Barta's bound for the Heisenberg model on a 12-site fragment of the honeycomb lattice

For 12 spins 1/2, H = Σ Sᵢ·Sⱼ over 12 bonds: 1–2, 2–3, 2–5, 4–5, 4–6, 5–7, 6–9, 7–8, 7–10, 8–11, 9–10, 10–12. Bound the lowest energy E with total Sᶻ = 0, and the step from E to the lowest energy with Sᶻ = 1.

Bounds are rounded outwards (lower ones down, upper ones up) unless marked “about”. Errors and the step's range come from the printed bounds.

Rotating the sublattice {1,3,5,6,8,10} by π about z (Marshall) makes every exchange element −1/2, so E ≥ min Hψ/ψ for any ψ > 0 on the 924 configurations with 6 spins down. By Lieb–Mattis the ground state has spin (6 − 6)/2 = 0, so E is its energy. If a counts antiparallel bonds, ψ = 1 has Hψ/ψ = 3 − a. As a is at most 12 and averages 12×2×6×6/(12×11) = 72/11, −9 ≤ E ≤ −3.545.

Take ψ = tᵃ with t = 1.33. Exchanging an antiparallel bond's spins adds −½t^(the change in a) to the diagonal energy. The worst configuration at each a:
a | configurations | down spins of the worst | Hψ/ψ
12 | 2 | {1,3,5,6,8,10} | −3 − ½(t⁻¹ + 5t⁻² + 3t⁻³ + 3t⁻⁴) ≥ −5.907
11 | 2 | {1,3,5,6,10,11} | −2.5 − ½(t + 7t⁻² + 2t⁻³ + t⁻⁴) ≥ −5.729
10 | 24 | {2,4,7,9,10,11} | −2 − ½(t² + 1 + 2t⁻¹ + 4t⁻² + t⁻³ + t⁻⁴) ≥ −5.640
9 | 86 | {1,3,6,7,10,11} | −1.5 − ½(t² + 4 + 3t⁻¹ + t⁻²) ≥ −5.795
8 | 164 | {1,3,6,7,8,10} | −1 − ½(t⁴ + t + 4 + t⁻¹ + t⁻²) ≥ −5.889
7 | 176 | {2,5,7,9,10,11} | −0.5 − ½(t³ + 2t² + t + 2 + t⁻¹) ≥ −5.487
6 | 218 | {1,3,7,8,9,10} | −½(t⁴ + 2t² + t + 2) ≥ −4.999
5 | 158 | {1,2,5,7,9,10} | 0.5 − ½(2t³ + 3t²) ≥ −4.506
4 | 66 | {1,4,6,8,9,11} | 1 − ½(3t³ + t²) ≥ −3.414
3 | 26 | {4…8,11} | 1.5 − ½(2t⁴ + t²) ≥ −2.514
2 | 2 | {1…6} | 2 − ½(t⁴ + t²) ≥ −0.449
So E ≥ −5.907. Raising t worsens the row a = 8, and lowering it a = 12. Numerically, those values of a hold 19% and 17% of the true state's weight.

For comparison, H is the sum of the stars of 1, 2 and 3 bonds around {1,3,5,6,8,10}, with the minima −(1 + 2)/4, −(2 + 2)/4 and −(3 + 2)/4, so E ≥ −2×0.75 − 2×1 − 2×1.25 = −6.

The eigenvector certifies −5.08220 ≤ E ≤ −5.08219. Barta's and Rayleigh's bounds, each optimized, with parameters counted after symmetry and errors relative to that upper end:
  tᵃ (1 parameter): −5.897 (16%) and −4.851 (4.5%)
  a factor per bond (11 parameters): −5.464 (7.5%) and −4.986 (1.9%)
  + pairs at distance 2 (26 parameters, 0.2 s): −5.366 (5.6%) and −5.025 (1.1%)
  + all pairs (45 parameters, 0.3 s): −5.216 (2.6%) and −5.058 (0.48%)
Rayleigh's best t is about 1.605, and at its unrounded value Barta's bound is about −7.7.

With 5 spins down, such functions give [−5.161, −4.9956]. So by them alone the singlet–triplet gap lies between −5.161 + 5.058 = −0.103 and −4.9956 + 5.216 = 0.2204, which doesn't even show its sign. That sector's eigenvector certifies [−5.00520, −5.00519], and the two eigenvectors narrow the difference to [0.07699, 0.07701].